The 0–0 Franck–Condon factor for ²⁴Mg¹⁹F⁻ → ²⁴Mg¹⁹F

In the photodetachment of ²⁴Mg¹⁹F⁻, each electronic state has a vibrational Hamiltonian H = −B d²/dρ² + V on ρ = r/rₑ > 0, where r is the bond length and z = 1 − 1/ρ. In cm⁻¹, for the reduced mass 10.601 u, without rotation or electron spin:

²⁴Mg¹⁹F⁻ (¹Σ⁺): rₑ = 1.845 Å, B = 0.4672, V = 165500z² − 227000z³ − 4000z⁴ − 341000z⁵ + 2200000z⁶, fitted to CCSD(T)/def2-TZVPPD energies from 1.60 to 2.37 Å.
²⁴Mg¹⁹F (²Σ⁺): rₑ = 1.765 Å, B = 0.5105, V = 243500z² − 245000z³ − 11000z⁴ − 261000z⁵ + 3200000z⁶, fitted to CCSD(T)/def2-TZVPP energies from 1.54 to 2.18 Å.

Outside those ranges each V is only made to keep a single well. These rounded numbers define the problem. Use energy bounds to enclose q, the squared overlap in r of the two exact ground states. All claims are about this model, not about experiment.

Bounds, including any figure marked "at least", are rounded outwards (lower ones down, upper ones up), with Eckart's ε − L and α rounded up, and β − L down. Percentages, ratios and ⟨V⟩ (as ε less the kinetic energy) come from the printed numbers, but ε − L for several functions does not.

If a trial state has energy ε, and L ≤ E₀ and ε < β ≤ E₁, then Eckart's inequality limits its angle α from the ground state: sin²α ≤ (ε − L)/(β − L), in radians. A better L is Temple's, ε − σ²/(β − ε), where σ² is the energy variance. Kratzer's potential D(z − η)² supplies a first L, and β, through its levels D(1 − η)²(1 − g/n²), with g = D/B and n = v + ½ + √(g + ¼).

For ²⁴Mg¹⁹F⁻, V ≥ 104080(z − 0.0004)² − 0.05 (g = 222770) gives L = 220.0, and V ≥ 104000(z − 0.001)² − 1 gives β = 655.9. The state ρ^594.04 exp(−592ρ) has kinetic energy 0.4672·592²/1187.08 = 137.932 and ⟨V⟩ ≈ 139.094, so ε ≤ 277.026. Then sin²α ≤ 57.1/435.9, and α ≤ 0.371. Its energy variance is 190.7, so Temple's bound is L = 276.521, which gives sin²α ≤ 0.505/379.3 and α ≤ 0.0365. On a grid, uncertified, α = 0.0083.

For ²⁴Mg¹⁹F, V ≥ 188100(z − 0.0003)² − 0.08 (g = 368460) gives L = 309.3, and V ≥ 188000(z − 0.0007)² − 1 gives β = 923.7. The state ρ^690.76 exp(−689ρ) has kinetic energy 0.5105·689²/1380.52 = 175.546 and ⟨V⟩ ≈ 176.223, so ε ≤ 351.769. Then sin²α ≤ 42.5/614.4, and α ≤ 0.267. Its energy variance is 139.7, so Temple's bound is L = 351.524, which gives sin²α ≤ 0.245/572.1 and α ≤ 0.0207. On a grid, uncertified, α = 0.0056.

In r the trial states decay as exp(−320.86721r) and exp(−390.36827r), and peak at 1.8514 and 1.7695 Å. With I(n, k) = Γ(n)/kⁿ their overlap is

I(1285.8, 711.23548)/√(I(1189.08, 641.73442)·I(1382.52, 780.73654)) ≈ 0.71929 ≈ cos 0.76801.

Angles between states obey the triangle inequality, so with Temple's bounds the exact states are 0.76801 ± 0.0572 apart, and 0.46 ≤ q ≤ 0.58. The table's later rows mix in neighbouring powers of ρ, equally on both sides, and θ is the angle between the two trial states.

functions | L from | ε − L of ²⁴Mg¹⁹F⁻ | α of ²⁴Mg¹⁹F⁻ | ε − L of ²⁴Mg¹⁹F | α of ²⁴Mg¹⁹F | θ | q | width/0.51843 | time
1 | Kratzer | 57.1 | 0.371 | 42.5 | 0.267 | 0.7680 | [0.02, 0.99] | 187% | –
1 | Temple | 0.505 | 0.0365 | 0.245 | 0.0207 | 0.76801 | [0.46, 0.58] | 23% | 8 ms
3 | Temple | 0.500 | 0.0364 | 0.245 | 0.0207 | 0.76809 | [0.46, 0.58] | 23% | 8 ms
5 | Temple | 0.000593 | 0.00126 | 0.000121 | 0.000460 | 0.767029 | [0.5166, 0.5201] | 0.68% | 10 ms
7 | Temple | 1.02×10⁻⁵ | 0.000165 | 9.11×10⁻⁷ | 4.00×10⁻⁵ | 0.7670247 | [0.51816, 0.51858] | 0.081% | 20 ms
9 | Temple | 7.23×10⁻⁷ | 4.37×10⁻⁵ | 4.87×10⁻⁸ | 9.23×10⁻⁶ | 0.76702456 | [0.51831, 0.51843] | 0.023% | 30 ms

Three functions gain almost nothing over one. From 1 to 9 functions the sum of Temple's two gaps shrinks 970000-fold, but that of the angles, which go as their square roots, only 1100-fold. In the last row ²⁴Mg¹⁹F⁻ contributes 83% of the total. Harmonic states exp(−a(r − rₑ)²/2), with a₁ = 174.846 and a₂ = 221.698 Å⁻² and centres 0.08 Å apart, would give q = [2√(a₁a₂)/(a₁ + a₂)]·exp(−0.08²a₁a₂/(a₁ + a₂)) ≈ 0.5312, too high by at least 0.012. Since q > ½, no other level of ²⁴Mg¹⁹F can take a larger share than v = 0. The nine functions put the zero-point energies in [276.91234, 276.91235] and [351.70316, 351.70317], so it changes by an amount in [74.79081, 74.79083] cm⁻¹.

Gaps and ratios use the printed bounds unless stated. Intermediate decimals and uncertified values are each rounded from full precision.